BN¹¹⁺ at a bond length of 4, 5fπ state: a lower bound for an excited state, by cutting at its nodes

An electron moves around two fixed nuclei on the z axis: A, of charge 7, at z = −2, and B, of charge 5, at z = 2. Its distances are a from A and b from B. In atomic units, without the constant Coulomb energy between A and B,
  H = −∇²/2 + V, with V = −7/a − 5/b.
Use the prolate spheroidal coordinates λ = (a + b)/4 and μ = (a − b)/4, and let p = λ² − μ², so that λ ≥ 1, −1 ≤ μ ≤ 1 and V = μ/p − 6λ/p. The eigenfunctions with angular momentum 1 about the axis can be taken to be (x + iy) times a function of λ times a function of μ. E is the energy of the one with one node in λ and two nodes in μ, named here by its united-atom limit. Numerically, E ≈ −2.67554 (computed). The task is to prove E ≥ −2.68 without a basis set.

With the factor x + iy taken out, 8p(H + 2.68) acts as the sum of
  L = −(λ² − 1)∂²/∂λ² − 4λ∂/∂λ + 21.44λ² − 48λ and
  M = −(1 − μ²)∂²/∂μ² + 4μ∂/∂μ + 8μ − 21.44μ².
Let F be L's eigenvalue with one node, and G be M's with two nodes. If −2.68 is replaced by a higher energy, F + G falls, because p > 0, and it vanishes at E. So the claim is that F + G ≥ 0. Numerically F ≈ −0.6560 and G ≈ 0.7275, so the two lower bounds can afford to lose 0.0715 between them.

To bound an eigenvalue with n nodes, cut the range at any n points. Vanishing there is n conditions, so by the min–max principle the eigenvalue is at least the lowest of the pieces' own lowest eigenvalues, for functions that vanish at the cuts. Nothing is lost if the cuts are at the true nodes. By Barta's inequality, a piece's lowest eigenvalue is at least the infimum of w = Lφ/φ, or Mφ/φ, for any smooth φ that is positive inside it. Take φ to be exp(−S) times a factor that vanishes at the cuts, with separate coefficients in S on each piece. Each round works on one variable, and first tries moving its cuts, if any are free to move. If there are none, or that wins back too little of the loss, it adds a term instead. The terms to try are drawn at random from a short list, with some constants sized from the computed mean of λ on its outermost piece. They are judged by the total over the pieces, since moving the cuts can share out a gain. Optimized values are only computed. The losses come from the printed numbers, as does the final percentage, which is rounded up.

A hydrogen-like 5f orbital with this energy has its radial node at r ≈ 1.73. At that distance from the axis in the midplane, λ = √(1 + 0.25r²), so first cut at λ = 1.3.
On 1 ≤ λ ≤ 1.3, with φ = (1.3 − λ) exp(−αλ),
  w = −α²(λ² − 1) + (4α − 48)λ + 21.44λ² − 2α(λ² − 1)/(1.3 − λ) + 4λ/(1.3 − λ).
The best choice is α ≈ 3.59, for which inf w ≈ 0.68.
On λ ≥ 1.3, with φ = (λ − 1.3) exp(−αλ),
  w = −α²(λ² − 1) + (4α − 48)λ + 21.44λ² + 2α(λ² − 1)/(λ − 1.3) − 4λ/(λ − 1.3).
The best choice is α ≈ 3.78, for which inf w ≈ −2.26.

First cut μ at the nodes of the united atom's spherical harmonic, μ = −0.45 and 0.45. With only μ in S, some piece has no bound (computed), so include μ² too.
On −1 ≤ μ ≤ −0.45, with φ = (−0.45 − μ) exp(−αμ − βμ²),
  w = 2β(1 − μ²) + (8 − 4α)μ − (8β + 21.44)μ² − 2α(1 − μ²)/(−0.45 − μ) − 4μ/(−0.45 − μ) − 4βμ(1 − μ²)/(−0.45 − μ) − (1 − μ²)(α + 2βμ)².
The best choice is α ≈ −0.301 and β ≈ −1.58, for which inf w ≈ −11.4.
On −0.45 ≤ μ ≤ 0.45, with φ = (0.45 + μ)(0.45 − μ) exp(−αμ − βμ²),
  w = 2β(1 − μ²) + (8 − 4α)μ − (8β + 21.44)μ² − (10μ² − 2)/((0.45 + μ)(0.45 − μ)) − 4αμ(1 − μ²)/((0.45 + μ)(0.45 − μ)) − 8βμ²(1 − μ²)/((0.45 + μ)(0.45 − μ)) − (1 − μ²)(α + 2βμ)².
The best choice is α ≈ 0.302 and β ≈ −0.406, for which inf w ≈ 8.8.
On 0.45 ≤ μ ≤ 1, with φ = (μ − 0.45) exp(−αμ − βμ²),
  w = 2β(1 − μ²) + (8 − 4α)μ − (8β + 21.44)μ² + 2α(1 − μ²)/(μ − 0.45) + 4μ/(μ − 0.45) + 4βμ(1 − μ²)/(μ − 0.45) − (1 − μ²)(α + 2βμ)².
The best choice is α ≈ −0.333 and β ≈ −0.883, for which inf w ≈ 2.1.

Round 1. The bounds lose 1.6 on F and 12 on G, so work on G. The lowest piece is −1 ≤ μ ≤ −0.45. A piece's level rises as it shrinks, so adjust the cuts numerically, towards equal bounds. Rounded, the new cuts are at μ = −0.7474 and 0.3221, and inf w on the pieces is 0.483, 0.478 and 0.480.

Round 2. The bounds lose 1.6 on F and 0.25 on G, so work on F. The lowest piece is λ ≥ 1.3. A piece's level rises as it shrinks, so adjust the cut numerically, towards equal bounds. Rounded, the new cut is at λ = 1.325, and inf w on the pieces is −1.17 and −1.22.

Round 3. The bounds lose 0.56 on F and 0.25 on G, so work on F. An attempt to move the cut gains little. The piece whose bound is furthest below its own computed level is λ ≥ 1.325, where the best S is about 3.73λ, for which w is 3.18, −0.70, −0.83, 10.88 and 79.97 at λ = 1.4, 1.6, 2, 3 and 5. Try another term in S:
  term | inf w on each piece
  1/(3 + λ) | −1.01, −0.50
  λ² | −1.02, −1.22
  ln(3 + λ) | −1.01, −0.81
  ln(1 + λ) | −1.01, −0.52
  λ³ | −1.03, −1.22
On the unbounded piece, λ² or λ³ would send w to −∞, so neither is ever used there, and the last entry in such a row is just the old bound.
Keep 1/(3 + λ), which has the highest total, so that S = αλ + β/(3 + λ).

Round 4. The bounds lose 0.35 on F and 0.25 on G, so work on F. The lowest piece is 1 ≤ λ ≤ 1.325. A piece's level rises as it shrinks, so adjust the cut numerically, towards equal bounds. Rounded, the new cut is at λ = 1.3206, and inf w on the pieces is −0.698 and −0.702.

Round 5. The bounds lose 0.046 on F and 0.25 on G, so work on G. An attempt to move the cuts gains little. The piece whose bound is furthest below its own computed level is −0.7474 ≤ μ ≤ 0.3221, where the best S is about 0.989μ − 1.2μ², for which w is 6.00, 0.63, 0.88, 1.44 and 1.70 at μ = −0.7, −0.5, −0.2, 0 and 0.2. Try another term in S:
  term | inf w on each piece
  μ⁶ | 0.486, 0.609, 0.528
  μ⁴ | 0.486, 0.752, 0.530
  1/(2 − μ) | 0.486, 0.883, 0.529
Keep 1/(2 − μ), which has the highest total, so that S = αμ + βμ² + γ/(2 − μ).

Round 6. The bounds lose 0.046 on F and 0.24 on G, so work on G. The lowest piece is −1 ≤ μ ≤ −0.7474. A piece's level rises as it shrinks, so adjust the cuts numerically, towards equal bounds. Rounded, the new cuts are at μ = −0.7495 and 0.3398, and inf w on the pieces is 0.698, 0.697 and 0.697.

Round 7. The bounds lose 0.046 on F and 0.031 on G, so work on F. An attempt to move the cut gains little. The piece whose bound is furthest below its own computed level is λ ≥ 1.3206, where the best S is about 4.5229λ + 17.6/(3 + λ), for which w is −0.223, −0.668, −0.645, −0.227 and −0.483 at λ = 1.4, 1.6, 2, 3 and 5. Try another term in S:
  term | inf w on each piece
  ln(1 + λ) | −0.692, −0.695
  λ³ | −0.692, −0.702
  1/(1 + λ) | −0.692, −0.630
  ln(3 + λ) | −0.692, −0.634
Keep 1/(1 + λ), which has the highest total, so that S = αλ + β/(3 + λ) + γ/(1 + λ).

Round 8. The bounds lose 0.036 on F and 0.031 on G, so work on F. The lowest piece is 1 ≤ λ ≤ 1.3206. A piece's level rises as it shrinks, so adjust the cut numerically, towards equal bounds. Rounded, the new cut is at λ = 1.3201, and inf w on the pieces is −0.6563 and −0.6566.

The bounds are now about −0.6566 and 0.6965, whose sum is safely positive. So it is enough to prove F ≥ −0.68 and G ≥ 0.68. On each piece, try subsets of the terms, and keep the fewest that leave room for rounding. Round their coefficients one at a time, optimizing the rest again. With these rounded coefficients, each piece's inequality is one for a polynomial on an interval, and is proved by Bernstein subdivision:
  1 ≤ λ ≤ 1.3201: φ = (1.3201 − λ) exp(−S) with S = 4.1λ + 3/(1 + λ) gives w ≥ −0.68
  λ ≥ 1.3201: φ = (λ − 1.3201) exp(−S) with S = 4.456λ + 11.6/(3 + λ) + 1.5/(1 + λ) gives w ≥ −0.68
  −1 ≤ μ ≤ −0.7495: φ = (−0.7495 − μ) exp(−S) with S = 3.04μ − 0.25μ² gives w ≥ 0.68
  −0.7495 ≤ μ ≤ 0.3398: φ = (0.7495 + μ)(0.3398 − μ) exp(−S) with S = 3.03μ − 0.38μ² − 8/(2 − μ) gives w ≥ 0.68
  0.3398 ≤ μ ≤ 1: φ = (μ − 0.3398) exp(−S) with S = −0.1μ − 1.16μ² + 0.4/(2 − μ) gives w ≥ 0.68
Hence F + G ≥ 0, and E ≥ −2.68, which is within 0.17% of the computed E.